Temple and Lehmann bounds for a power plus a logarithm in the s wave

In the continuum in three dimensions, H = −∇² + V(r) (ħ = 1, mass ½), with V(r) = r² − ln r. Bound the lowest level E with ℓ = 0, using N-term polynomials in r times r e^(−1.25r) or in r² times r e^(−0.4r²) as reduced radial functions. Errors are relative to the kinetic energy.

Bounds are rounded outwards (lower ones down, upper ones up), and Temple's parameter ρ is rounded down. Errors and the gap come from the printed numbers.

Temple's bound, E ≥ ⟨H⟩ − σ²/(ρ − ⟨H⟩) with σ² = ⟨H²⟩ − ⟨H⟩², follows from (H − E)(H − ρ) ≥ 0. It needs a ρ above ⟨H⟩ and no higher than the rest of this sector's spectrum. Interval arithmetic shows V ≥ −0.169 + 0.868624r². That harmonic potential, a constant plus b²r² with b = 0.932, adds b(4n + 3) to that constant for n nodes. It therefore has its second level at −0.169 + 0.932·7 ≈ 6.355, so take ρ = 6.355. For reference, node counting gives 2.933407 < E < 2.933408, with a kinetic energy near 1.27. The tables give the N-term Ritz upper bound, that state's variance and Temple bound, and Lehmann's lower bound. Brackets give errors from the middle of the node count's interval.

For u = r e^(−1.25r), Hu/u = 2.5/r − 1.5625 + r² − ln r. ⟨1/r⟩ = 5/4 = 1.25, ⟨r²⟩ = 1.92 and ⟨ln r⟩ ≈ 0.00649360, so ⟨H⟩ ≈ 3.47601. The square is 6.25/r² − 7.8125/r + 2.44140625 + 5r − 3.125r² + r⁴ + ln²(r) − 5 ln(r)/r + 3.125 ln r − 2r² ln r, so ⟨H²⟩ ≈ 19.5313 − 9.7656 + 2.4414 + 6.0000 − 6.0000 + 9.2160 + 0.3950 + 3.0844 + 0.0203 − 2.2649 ≈ 22.658 and σ² ≈ 10.575. Temple subtracts 10.575/2.8790 ≈ 3.673.
With u normalized and ru added, the matrices of 1, H and H² are S ≈ [[1, 1.2], [1.2, 1.92]], H ≈ [[3.47601, 4.05721], [4.05721, 9.08353]] and G ≈ [[22.6578, 15.3272], [15.3272, 72.1327]]. From the unrounded entries, Ritz's equation is λ² − 12.5420λ + 31.4864 ≈ 0. Lehmann's bound, the best Temple bound in the span, is the root below ρ of det(G − ρH − λ(H − ρS)), here λ² − 31.3564λ + 26.9077 ≈ 0.
N | Ritz | its σ² | its Temple bound | Lehmann
1 | 3.48 (43%) | 10.58 | −0.20 (247%) | −0.20 (247%)
2 | 3.48 (43%) | 9.71 | 0.10 (223%) | 0.88 (162%)
3 | 3.08 (12%) | 2.37 | 2.35 (46%) | 2.61 (25%)
4 | 2.977 (3.4%) | 2.31 | 2.29 (51%) | 2.77 (13%)
6 | 2.954 (1.6%) | 0.860 | 2.70 (18%) | 2.867 (5.2%)
8 | 2.9361 (0.21%) | 0.300 | 2.848 (6.7%) | 2.917 (1.3%)
At N = 8 (0.3 s), the Ritz state's innermost 1% of probability carries 82% of σ², and its outermost 1% carries 6%.

For u = r e^(−0.4r²), Hu/u = 2.4 + 0.36r² − ln r. ⟨r²⟩ = 15/8 = 1.875 and ⟨ln r⟩ ≈ 0.129817, so ⟨H⟩ ≈ 2.945183. The square is 5.76 + 1.728r² + 0.1296r⁴ + ln²(r) − 4.8 ln r − 0.72r² ln r, so ⟨H²⟩ ≈ 5.7600000 + 3.2400000 + 0.7593750 + 0.2505529 − 0.6231205 − 0.6252526 ≈ 8.76155 and σ² ≈ 0.08745. Temple subtracts 0.08745/3.410 ≈ 0.02565.
Adding r²u gives S ≈ [[1, 1.875], [1.875, 5.85938]], H ≈ [[2.94518, 5.74097], [5.74097, 26.9054]] and G ≈ [[8.76155, 18.6133], [18.6133, 145.57]]. From the unrounded entries, Ritz's equation is λ² − 9.657033λ + 19.74721 ≈ 0. Lehmann's is λ² − 10.75596λ + 22.88719 ≈ 0.
N | Ritz | its σ² | its Temple bound | Lehmann
1 | 2.9452 (0.93%) | 0.0875 | 2.919 (1.1%) | 2.919 (1.1%)
2 | 2.9398 (0.50%) | 0.0639 | 2.921 (0.98%) | 2.921 (0.98%)
3 | 2.9364 (0.24%) | 0.0411 | 2.9243 (0.72%) | 2.9249 (0.67%)
4 | 2.9347 (0.10%) | 0.0233 | 2.9278 (0.44%) | 2.9282 (0.41%)
6 | 2.93376 (0.028%) | 0.0107 | 2.9306 (0.22%) | 2.9307 (0.21%)
8 | 2.93357 (0.013%) | 0.00652 | 2.9316 (0.14%) | 2.9316 (0.14%)
At N = 8 (1 s), the Ritz state's innermost 1% of probability carries 59% of σ², and its outermost 1% carries 9%. The node count's ρ = 6.63 would take Lehmann's bound to 2.93294 (0.037%).

With ρ = 6.355, the tables give at best 2.9316 ≤ E ≤ 2.93357, a gap of 0.16%.